Is Seidl's plan optimal for three electrons with a softened Coulomb repulsion?

On a continuous line, the unit cells from x = 0 to 11 have constant densities ρ = A 0.3, B 0.25, C 0.4, D 0.35, E 0.3, F 0.15, G 0.15, H 0.35, J 0.15, K 0.2, L 0.4. Pairs at distance d repel with w = 1/√(d² + 42.25). V is the least mean repulsion of any plan, a joint distribution of the 3 positions with density ρ.

Bounds on V are rounded outwards (lower ones down, upper ones up), and percentages come from the printed numbers. Numbers after “at least” are rounded down, and those after “within” up, as is the constant κ.

With ∫xρ = 15.9 and ∫x²ρ = 117.30, the mean d² of a pair is at most (117.30 − 252.81/3) ≈ 33.0, which would need a fixed centre of mass. As w is falling and convex in d², V ≥ 0.345.

The running totals of ρ are 0.3, 0.55, 0.95, 1.3, 1.6, 1.75, 1.9, 2.25, 2.4, 2.6, 3. Seidl's plan puts particles where they reach t, t + 1 and t + 2, for t uniform in (0, 1), moving linearly through
t | positions | repulsion, at the unrounded positions
0 | 0, 3.14, 7.29 | 0.371
0.25 | 0.83, 3.86, 8 | 0.373
0.3 | 1, 4, 8.33 | 0.370
0.4 | 1.4, 4.33, 9 | 0.365
0.55 | 2, 4.83, 9.75 | 0.363
0.6 | 2.13, 5, 10 | 0.361
0.75 | 2.5, 6, 10.38 | 0.361
0.9 | 2.88, 7, 10.75 | 0.361
0.95 | 3, 7.14, 10.88 | 0.361
1 | 3.14, 7.29, 11 | 0.361
Integrating over t gives V ≤ 0.36527611. The plan would be optimal if w were convex in d, but w is concave below d ≈ 4.60. The tangent at d = 8.27 stays under w down to 0, and using it on that stretch makes w convex and gives V ≥ 0.35339289. The two differ because neighbours come within 2.84.

A plan on cell centres becomes a continuous one, with the same distances, when all particles slide together across their cells. This one gives V ≤ 0.36203:
probability | cells | d | repulsion, rounded
0.15 | AFJ | 5, 8, 3 | 0.12194 + 0.09701 + 0.13969 = 0.35864
0.15 | AGH | 6, 7, 1 | 0.11305 + 0.10468 + 0.15206 = 0.36979
0.15 | BEK | 3, 8, 5 | 0.13969 + 0.09701 + 0.12194 = 0.35864
0.1 | BHH | 6, 6, 0 | 0.11305 + 0.11305 + 0.15385 = 0.37995
0.05 | CDK | 1, 7, 6 | 0.15206 + 0.10468 + 0.11305 = 0.36979
0.2 | CDL | 1, 8, 7 | 0.15206 + 0.09701 + 0.10468 = 0.35375
0.15 | CEL | 2, 8, 6 | 0.14704 + 0.09701 + 0.11305 = 0.35710
0.05 | DDL | 0, 7, 7 | 0.15385 + 0.10468 + 0.10468 = 0.36321

For a lower bound, take any plan and round each coordinate up or down at random, independently and without bias, to a mesh of spacing h. That adds a variance of h²/6 on average, so if w″ ≤ κ the repulsion rises by at most κh²/6 for each pair, or κh²/2 in all. Here w″ peaks at d² = 63.375, and κ = 0.000737 suffices. Whatever the plan, each cell's weight goes equally to its ends, giving node occupations m. So for any potential u on the nodes, the rounded plan costs at least the mesh bound, Σmu + min(repulsion − Σu), minimized over all their configurations. For h = 1, with an optimal u rounded:
x = 0, 1, 2, 3, 4, 5, 6, 7, 8, 9, 10, 11: m = 0.15, 0.275, 0.325, 0.375, 0.325, 0.225, 0.15, 0.25, 0.25, 0.175, 0.3, 0.2; u = 0.00861, 0.02518, 0.04132, 0.05381, 0.06018, 0.06172, 0.0613, 0.05742, 0.04743, 0.0324, 0.01583, 0
Rounded down, Σmu is 0.121095 and the minimum is 0.239758, with particles at 1, 7 and 8.

Finer meshes, with upper bounds from sliding plans across cells of side h (the best of which stands for V in gap/V), give
h | nodes | mesh bound | κh²/2, rounded up | V ≥ | V ≤ | gap/V | time
1 | 12 | 0.36085 | 0.00037 | 0.36048 | 0.36203 | 0.43% | 0.01 s
1/2 | 23 | 0.36124 | 0.00010 | 0.36114 | 0.36153 | 0.11% | 0.01 s
1/4 | 45 | 0.361353 | 0.000024 | 0.361329 | 0.361425 | 0.027% | 0.02 s
1/8 | 89 | 0.3613817 | 0.0000058 | 0.3613759 | 0.3613994 | 0.0065% | 0.06 s
1/16 | 177 | 0.3613890 | 0.0000015 | 0.3613875 | 0.3613935 | 0.0017% | 0.3 s
1/32 | 353 | 0.36139088 | 0.00000036 | 0.36139052 | 0.36139201 | 0.00041% | 2 s

In the finest mesh plan, particles can coincide, and the centre of mass has variance 0.11, against 1.3 in Seidl's. A particle's mean distance to its nearest neighbour, by its cell, is (uncertified)
cell | A | B | C | D | E | F | G | H | J | K | L
Seidl's plan | 3.07 | 2.92 | 3.50 | 3.22 | 2.91 | 3.19 | 3.76 | 4.03 | 4.41 | 4.83 | 4.21
mesh plan | 6.10 | 3.45 | 1.40 | 0.73 | 2.55 | 2.98 | 1.28 | 0.71 | 3.00 | 5.03 | 6.68

The best of these bounds are 0.36139052 ≤ V ≤ 0.36139201, so Seidl's plan is too high by at least 1.0%. Changing the range in w = 1/√(d² + s), and taking the better of the mesh h = 1/16 and the bounds from Seidl's plan:
s | V ≥ | V ≤ | Seidl's plan | which is
4 | 0.6005 | 0.6006 | 0.6006 | optimal, as the tangent at d = 2.55 leaves w unchanged at all its distances
16 | 0.479181 | 0.479205 | 0.479882 | too high by at least 0.14%
110.25 | 0.25356 | 0.25357 | 0.25600 | too high by at least 0.95%
380.25 | 0.14779 | 0.14780 | 0.14839 | too high by at least 0.39%